Bounds on the strength of the ³A₂ → ³B₂ line of triplet SiP⁺

SiP⁺ has a bond of 2.23 Å, with z pointing from Si to P. Ĥ is the Coulomb Hamiltonian of 8 electrons (20 more are frozen) in 8 orbitals: 7σ² 8σ² 9σ² 3π² of Hartree–Fock (ROHF) in cc-pVTZ, and the 3 virtual combinations closest to the STO-3G space. Its rounded integrals define a finite-basis problem, not the continuum one. Energies are in mEh, with totals counted from E(ROHF) = −629.344 Eh. The spin-averaged Fock levels are 7σ −1021 (70% on P), 8σ −781 (62% on Si), 9σ −582 (52% on Si), 3π −414 (84% on P), 4π −112 (84% on Si) and 10σ 95 (56% on Si). Percentages are uncertified weights of orbitals on atoms and, below, of vectors in excitations i → a of the ROHF determinant (only the largest are listed). The active orbitals are then relaxed to minimize the mean energy of the two states below (CASSCF), and keep their names.

ψ₀ is the lowest of 584 ³A₂ states and ψ₁ the lowest of 592 ³B₂ states (in C₂v), ω above it. In the full point group, either may be one component of a degenerate level. Bound T = |⟨ψ₁|Σx|ψ₀⟩|, with the sum over electrons, in bohr, and this component's oscillator strength f = ⅔ωT² (ω in Eh), given sharp floors under the next level of each symmetry. The trial pairs φ₀, φ₁ start from the determinant with ROHF's occupations and its best combination of single excitations (rank 0/1), and are improved by configuration interaction up to the given excitation ranks. Bounds are rounded outwards. Widths are taken from the printed bounds; other table entries, intermediate steps and diagnostics use unrounded values.

As an exception, the bounds on f come from the printed ones on T and ω. The sines s₀ and s₁ and the margin e are rounded up, and the percentage after “at least” down.

ψ₁ is 75% 9σ → 3π and 14% 9σ → 4π. The second levels, rounded down and proved by untimed Cholesky factorizations, are β = 103 for ³A₂ (83% 3π → 4π) and 61 for ³B₂ (71% 9σ → 4π). Filling the highest eigenvalues of x in these orbitals, 1.25, 1.15, 0, 0 and 0, with 8 electrons gives ‖Σx‖ ≤ 4.9.

A trial state with mean energy E and spread σ is within an angle tan θ ≤ σ/(β − E) of its target; call the resulting sines s₀ and s₁. Let t = |⟨φ₁|Σx|φ₀⟩|, and let Δ_j = √(‖Σx φ_j‖² − t²) be the size of whatever else the operator makes of φ_j. Splitting each ψ along and across its φ, Cauchy–Schwarz puts T within e = s₁Δ₀ + s₀Δ₁ + s₀s₁‖Σx‖ of t cos θ₀ cos θ₁.

At rank 4/5, tan θ₀ ≤ 7.846/(103 + 54.211) and tan θ₁ ≤ 3.748/(61 + 40.711), so s₀ = 0.0499 and s₁ = 0.0369. There t = 0.2451, Δ₀ = 1.82 (60% 8σ → 4π and 30% 7σ → 3π) and Δ₁ = 1.56 (79% 8σ 9σ → 3π 4π and 6.9% 8σ 9σ → 4π²). So e = 0.0369×1.82 + 0.0499×1.56 + 0.0499×0.0369×4.9 ≈ 0.16, and T lies between 0.9981×0.2451 − e and 0.2451 + e, in [0.09, 0.40]. Temple's corrections σ²/(β − E) are 0.392 and 0.138, which put ω in [13.36, 13.90] about E₁ − E₀ = 13.500.
trial pair | dimensions | ms | t | Δ₀ | Δ₁ | s₀ | s₁ | T | ω | f
rank 0/1 | 1/13 | 0.4 | 0.3033 | 2.04 | 1.67 | 0.907 | 0.985 | [0, 8.3] | [−1217, 480] | ≤ 23
rank 2/3 | 91/293 | 7 | 0.2514 | 1.84 | 1.57 | 0.395 | 0.499 | [0, 2.8] | [−21, 42] | ≤ 0.22
rank 3/4 | 280/503 | 24 | 0.2467 | 1.83 | 1.56 | 0.284 | 0.199 | [0, 1.4] | [8, 26] | [0, 0.034]
rank 4/5 | 496/581 | 59 | 0.2451 | 1.82 | 1.56 | 0.0499 | 0.0369 | [0.09, 0.40] | [13.36, 13.90] | [0, 0.0015]
rank 5/6 | 580/592 | 55 | 0.2450 | 1.82 | 1.56 | 0.0125 | <10⁻⁷ | [0.225, 0.265] | [13.523, 13.549] | [0.00045, 0.00064]

At rank 4/5, 51% of e comes from the lower state's angle alone; the upper state is 102 below its β, and the lower one 157. At rank 5/6, where one trial state is all but exact, T's interval, of first order in the errors, is 16% of its middle wide, while ω's, of second order, is 0.19%. This space has no diffuse or outer correlating orbitals, so the real line can lie far from the model's. The starting pair gives f = 0.00116, at least 81% too high.

Varying Si–P, with new orbitals, rank 5/6 gives (omitting any geometry where the exact T or ω is too small, or ψ₁ is far from the starting φ₁):
Si–P | upper state | s₀ | s₁ | T | ω
2.23 Å | 75% 9σ → 3π and 14% 9σ → 4π | 0.0125 | <10⁻⁷ | [0.225, 0.265] | [13.523, 13.549]
2.60 Å | 46% 9σ → 3π and 42% 9σ → 4π | 0.0174 | <10⁻⁷ | [0.118, 0.175] | [21.931, 21.961]
3.00 Å | 68% 9σ → 4π and 15% 9σ² → 4π 10σ | 0.0160 | <10⁻⁷ | [0.025, 0.079] | [14.180, 14.197]

So T falls at each step from 2.23 Å to 3.00 Å. The energy ω is higher at 2.60 Å than at any other value shown.